Anticommutators of three-fermion operators for the Hubbard model on a tree of nine sites

The number of electrons is free. H is the hopping below for each spin, plus U(n↑ − ½)(n↓ − ½) on each site. Enclose the lowest eigenvalue E₀ for
  (a) the hopping (−3c₁†c₂ − 3c₂†c₃ − c₃†c₄ − c₄†c₅ − 4c₅†c₆ − c₅†c₇ − c₇†c₈ − 3c₈†c₉ + h.c.), with U = 8, 8, 32, 8, 32, 8, 32, 32, 32 site by site
  (b) the hopping (−c₁†c₂ − 3c₂†c₃ − 2c₃†c₄ − 3c₄†c₅ − 2c₅†c₆ − c₅†c₇ − c₇†c₈ − 2c₈†c₉ + h.c.), with U = 8
  (c) the hopping (−4c₁†c₂ − 4c₂†c₃ − 4c₃†c₄ − 3c₄†c₅ − 3c₅†c₆ − 3c₅†c₇ − 2c₇†c₈ − 2c₈†c₉ + h.c.), with U = 16, 8, 8, 8, 16, 16, 8, 16, 8 site by site
  (d) the hopping (−4c₁†c₂ − 3c₂†c₃ − 2c₃†c₄ − 4c₄†c₅ − 4c₅†c₆ − 3c₅†c₇ − 3c₇†c₈ − 3c₈†c₉ + h.c.), with U = 16

Bounds are rounded outwards (lower ones down, upper ones up). Percentages come from the rounded numbers as printed.

(a) For the annihilator χ of one site and spin, let ζ = 2n − 1 for the opposite spin there. Let η be (U/8)ζχ plus each neighbour's annihilator times a share of that bond's hopping. Then η†η + ηη† is the number r², the sum of the squared coefficients. With A = rχ + η and B = rχ − η, A†A + BB† = 2r(r + K), where K is the site's shares of the bonds plus half its interaction. So K ≥ −r. Take
  at c₁, η = ζc₁ − c₂, r² = 1 + 1 = 2
  at c₂, η = ζc₂ − 2c₁ − c₃, r² = 1 + 4 + 1 = 6
  at c₃, η = 4ζc₃ − 2c₂ − c₄, r² = 16 + 4 + 1 = 21
  at c₄, η = ζc₄, r² = 1
  at c₅, η = 4ζc₅ − c₄ − 3c₆ − (1/2)c₇, r² = 16 + 1 + 9 + 1/4 = 105/4
  at c₆, η = ζc₆ − c₅, r² = 1 + 1 = 2
  at c₇, η = 4ζc₇ − (1/2)c₅ − (1/2)c₈, r² = 16 + 1/4 + 1/4 = 33/2
  at c₈, η = 4ζc₈ − (1/2)c₇ − (3/2)c₉, r² = 16 + 1/4 + 9/4 = 37/2
  at c₉, η = 4ζc₉ − (3/2)c₈, r² = 16 + 9/4 = 73/4
Each bond's two shares add up to its hopping, so H is the sum of the K over sites and spins, and E₀ ≥ −2(√2 + √6 + √21 + 1 + √105/2 + √2 + √66/2 + √74/2 + √73/2) ≥ −57.2384.

For an upper bound, use a product of dimers, between which hopping has mean 0. A dimer with hopping t and repulsions U and U′ has the ground-state energy −√(4t² + (U + U′)²/16), and a lone electron has −U/4. Take the dimers 1–2, 3–4, 5–6 and 8–9, and one electron on each remaining site. Then E₀ ≤ −√(36 + 16) − √(4 + 100) − √(64 + 100) − √(36 + 256) − 8 = −8 − 2√13 − 2√26 − 2√41 − 2√73 ≤ −55.3033.

Hence −57.2384 ≤ E₀ ≤ −55.3033, a gap of 26% of the trial energy's depth below the level of separate atoms (at −48).

(b) Take
  at c₁, η = ζc₁ − (1/2)c₂, r² = 1 + 1/4 = 5/4
  at c₂, η = ζc₂ − (1/2)c₁ − (3/2)c₃, r² = 1 + 1/4 + 9/4 = 7/2
  at c₃, η = ζc₃ − (3/2)c₂ − c₄, r² = 1 + 9/4 + 1 = 17/4
  at c₄, η = ζc₄ − c₃ − (3/2)c₅, r² = 1 + 1 + 9/4 = 17/4
  at c₅, η = ζc₅ − (3/2)c₄ − (3/2)c₆ − (1/2)c₇, r² = 1 + 9/4 + 9/4 + 1/4 = 23/4
  at c₆, η = ζc₆ − (1/2)c₅, r² = 1 + 1/4 = 5/4
  at c₇, η = ζc₇ − (1/2)c₅ − (1/2)c₈, r² = 1 + 1/4 + 1/4 = 3/2
  at c₈, η = ζc₈ − (1/2)c₇ − c₉, r² = 1 + 1/4 + 1 = 9/4
  at c₉, η = ζc₉ − c₈, r² = 1 + 1 = 2
So E₀ ≥ −2(√5/2 + √14/2 + √17/2 + √17/2 + √23/2 + √5/2 + √6/2 + 3/2 + √2) ≥ −29.5338.

Take the dimers 2–3, 4–5 and 8–9, and one electron on each remaining site. Then E₀ ≤ −√(36 + 16) − √(36 + 16) − √(16 + 16) − 2 − 2 − 2 = −6 − 4√2 − 4√13 ≤ −26.0790.

Hence −29.5338 ≤ E₀ ≤ −26.0790, a gap of 43% of the trial energy's depth below the level of separate atoms (at −18).

(c) Take
  at c₁, η = 2ζc₁ − 2c₂, r² = 4 + 4 = 8
  at c₂, η = ζc₂ − 2c₁ − 2c₃, r² = 1 + 4 + 4 = 9
  at c₃, η = ζc₃ − 2c₂ − (5/2)c₄, r² = 1 + 4 + 25/4 = 45/4
  at c₄, η = ζc₄ − (3/2)c₃ − c₅, r² = 1 + 9/4 + 1 = 17/4
  at c₅, η = 2ζc₅ − 2c₄ − 2c₆ − 2c₇, r² = 4 + 4 + 4 + 4 = 16
  at c₆, η = 2ζc₆ − c₅, r² = 4 + 1 = 5
  at c₇, η = ζc₇ − c₅ − (1/2)c₈, r² = 1 + 1 + 1/4 = 9/4
  at c₈, η = 2ζc₈ − (3/2)c₇ − (3/2)c₉, r² = 4 + 9/4 + 9/4 = 17/2
  at c₉, η = ζc₉ − (1/2)c₈, r² = 1 + 1/4 = 5/4
So E₀ ≥ −2(2√2 + 3 + 3√5/2 + √17/2 + 4 + √5 + 3/2 + √34/2 + √5/2) = −17 − 4√2 − 6√5 − √17 − √34 ≥ −46.0274.

Take the dimers 1–2, 3–4, 5–7 and 8–9, and one electron on each remaining site. Then E₀ ≤ −√(64 + 36) − √(64 + 16) − √(36 + 36) − √(16 + 36) − 4 = −14 − 6√2 − 4√5 − 2√13 ≤ −38.6406.

Hence −46.0274 ≤ E₀ ≤ −38.6406, a gap of 58% of the trial energy's depth below the level of separate atoms (at −26).

(d) Take
  at c₁, η = 2ζc₁ − (3/2)c₂, r² = 4 + 9/4 = 25/4
  at c₂, η = 2ζc₂ − (5/2)c₁ − (3/2)c₃, r² = 4 + 25/4 + 9/4 = 25/2
  at c₃, η = 2ζc₃ − (3/2)c₂ − c₄, r² = 4 + 9/4 + 1 = 29/4
  at c₄, η = 2ζc₄ − c₃ − (3/2)c₅, r² = 4 + 1 + 9/4 = 29/4
  at c₅, η = 2ζc₅ − (5/2)c₄ − (5/2)c₆ − 2c₇, r² = 4 + 25/4 + 25/4 + 4 = 41/2
  at c₆, η = 2ζc₆ − (3/2)c₅, r² = 4 + 9/4 = 25/4
  at c₇, η = 2ζc₇ − c₅ − (3/2)c₈, r² = 4 + 1 + 9/4 = 29/4
  at c₈, η = 2ζc₈ − (3/2)c₇ − (3/2)c₉, r² = 4 + 9/4 + 9/4 = 17/2
  at c₉, η = 2ζc₉ − (3/2)c₈, r² = 4 + 9/4 = 25/4
So E₀ ≥ −2(5/2 + 5√2/2 + √29/2 + √29/2 + √82/2 + 5/2 + √29/2 + √34/2 + 5/2) = −15 − 5√2 − 3√29 − √34 − √82 ≥ −53.1129.

Take the dimers 1–2, 3–4, 5–6 and 7–8, and one electron on each remaining site. Then E₀ ≤ −√(64 + 64) − √(16 + 64) − √(64 + 64) − √(36 + 64) − 4 = −14 − 16√2 − 4√5 ≤ −45.5716.

Hence −53.1129 ≤ E₀ ≤ −45.5716, a gap of 79% of the trial energy's depth below the level of separate atoms (at −36).